The best shape of cluster for the extended Hubbard model on a chain with four-rings and four sites per cell at n = 1

Spin-½ electrons move on an infinite one-dimensional lattice with sites A, B, C and D in each cell. Each cell's bonds, with the far end's cell offset in brackets, are of two types:
  α: A–C
  β: B–C, C–D, C–B(1), C–D(1)
Coordination numbers are 1 for A, 2 for B and D, and 5 for C.

  H = Σ_bonds [−t T_ij + V q_i q_j] + Σ_sites (U/2) q_i²,

with T_ij = Σ_σ (c†_iσ c_jσ + h.c.) and q_i = n_i − 1. Here t = 1, V = 3 and U = 12. There is n = 1 electron per site, and e is the ground-state energy per site.

Which of these clusters of five sites gives the highest lower bound on e? Sites are named by position, so B1 is site B of cell 1.
  (a) A0 C0 B1 C1 B2
  (b) A0 B0 C0 B1 C1
  (c) A0 C0 A1 B1 C1
  (d) A0 B0 C0 D0 B1
  (e) A0 C0 B1 C1 D1

Bounds are rounded outwards (lower ones down, upper ones up), and a tiny safety margin can shift even round values. Gaps come from the printed numbers.

Averaging a ground state over the lattice's symmetries keeps its energy and gives equivalent terms equal means. The equivalent sites are B ~ D. So if a cluster operator h has the same total coefficient, for each type of term, as one cell of H, then 4e = ⟨h⟩, which is at least the lowest level λ of h over all sectors of particle number and Sᶻ. Particle–hole symmetry makes a chemical potential unnecessary. A cluster's means refer to the lowest state of h, or to a mixture if there are several. A cell has one α bond and four β bonds, so with the sites numbered as listed, equal weights are:
cluster | bonds | shape | weight of a bond (α, β) | of a site (A, B, C)
(a) | α 12, β 23 34 45 | path | 1, 4/3 | 1, 1, 1/2
(b) | α 13, β 23 34 45 | tree | 1, 4/3 | 1, 1, 1/2
(c) | α 12 35, β 24 45 | path | 1/2, 2 | 1/2, 2, 1/2
(d) | α 13, β 23 34 35 | star | 1, 4/3 | 1, 2/3, 1
(e) | α 12, β 23 25 34 45 | 4-ring, one dangling site | 1, 1 | 1, 1, 1/2

Upper bounds come from trial states. Uncorrelated sites, filled at random so as to minimize just the on-site terms, have energy 0. A Hartree–Fock state (local spins up to 0.49, a net spin of 0.25 per site) gives e ≤ −0.2643. Matrix-product states of bond dimension 16 and 40 give e ≤ −0.3023 and −0.3025, the last with Sᶻ = 1 per cell. A gap is the distance from a lower bound to −0.3025, relative to the energy 0.3025 gained over the uncorrelated sites.

N lists the particle numbers in one optimal mixture, with uncertified probabilities.
cluster | equal weights | optimized weights | gap | N | seconds
(a) | −0.7284 | −0.5977 | 98% | 4 (0.027), 5 (0.946), 6 (0.027) | 0.2
(b) | −0.7213 | −0.5340 | 77% | 4 (0.01), 5 (0.98), 6 (0.01) | 0.1
(c) | −0.6426 | −0.6426 | 112% | 5 | <0.1
(d) | −0.5307 | −0.5307 | 75% | 5 | <0.1
(e) | −0.4828 | −0.4479 | 48% | 4 (0.01), 5 (0.98), 6 (0.01) | 0.1

Cluster (e) is best either way. Here a cluster with more bonds always gives the better optimized bound. Reweighting helps (b) most, by 0.1873.

For (e), h is the sum over rows of the coefficient times the average of the operators.
operators | equal share | mean at equal shares (uncertified) | optimized coefficient, rounded
T_ij on β bonds, total −4:
  T_23, T_25 | 1/2 | 0.53 | −2.53
  T_34, T_45 | 1/2 | 0.73 | −1.47
q_i² on C, total 6:
  q_2² | 1/2 | 0.13 | 6.32
  q_4² | 1/2 | 0.10 | −0.32
q_i q_j on β bonds, total 12:
  q_2 q_3, q_2 q_5 | 1/2 | −0.03 | 9.1
  q_3 q_4, q_4 q_5 | 1/2 | −0.05 | 2.9
The terms that leave no choice add −T_12 + 6 q_1² + 12(q_3² + q_5²)/2 + 3 q_1 q_2.
With 0, 1, 2, … electrons the lowest levels are about 39.00, 20.02, 10.24, 3.51, −1.789, −1.792, −1.789, 3.51, 10.24, 20.02, 39.00. The proved minimum gives e ≥ −1.7916/4 = −0.4479. Equal weights let ⟨T_34⟩ exceed ⟨T_23⟩ by 0.20, and the optimum brings both to about 0.66.

The gap 0.1454 of (e) splits among the terms of H by the difference of their uncertified means:
term | coefficient per site | mean in the bound | in the best trial state | part of the gap
T_ij on α bonds | −0.25 | 0.4574 | 0.5005 | −0.011
T_ij on β bonds | −1 | 0.6607 | 0.4353 | 0.225
q_i² on A | 1.5 | 0.0250 | 0.0270 | 0.003
q_i² on B and D | 3 | 0.0902 | 0.0451 | −0.135
q_i² on C | 1.5 | 0.1124 | 0.1095 | −0.004
q_i q_j on α bonds | 0.75 | −0.0227 | −0.0249 | −0.002
q_i q_j on β bonds | 3 | −0.0442 | −0.0212 | 0.069

Two shapes can share H, each adding its own λ. Pairing (e) with (d) gives −0.4187, and pairing it with (a), (b) or (c) gains nothing at this precision.

Result: −0.4187 ≤ e ≤ −0.3025, a gap of 38%. The lower bound comes from pairing (e) with (d), by a separate certificate that is not shown. The best mean-field energy found, −0.2643, is too high by 0.0382 to 0.1544.

With U and V set to zero, the optimized bounds become (a) −1.6684, (b) −1.5001, (c) −1.6862, (d) −1.2584 and (e) −1.3536, so now (d) is best.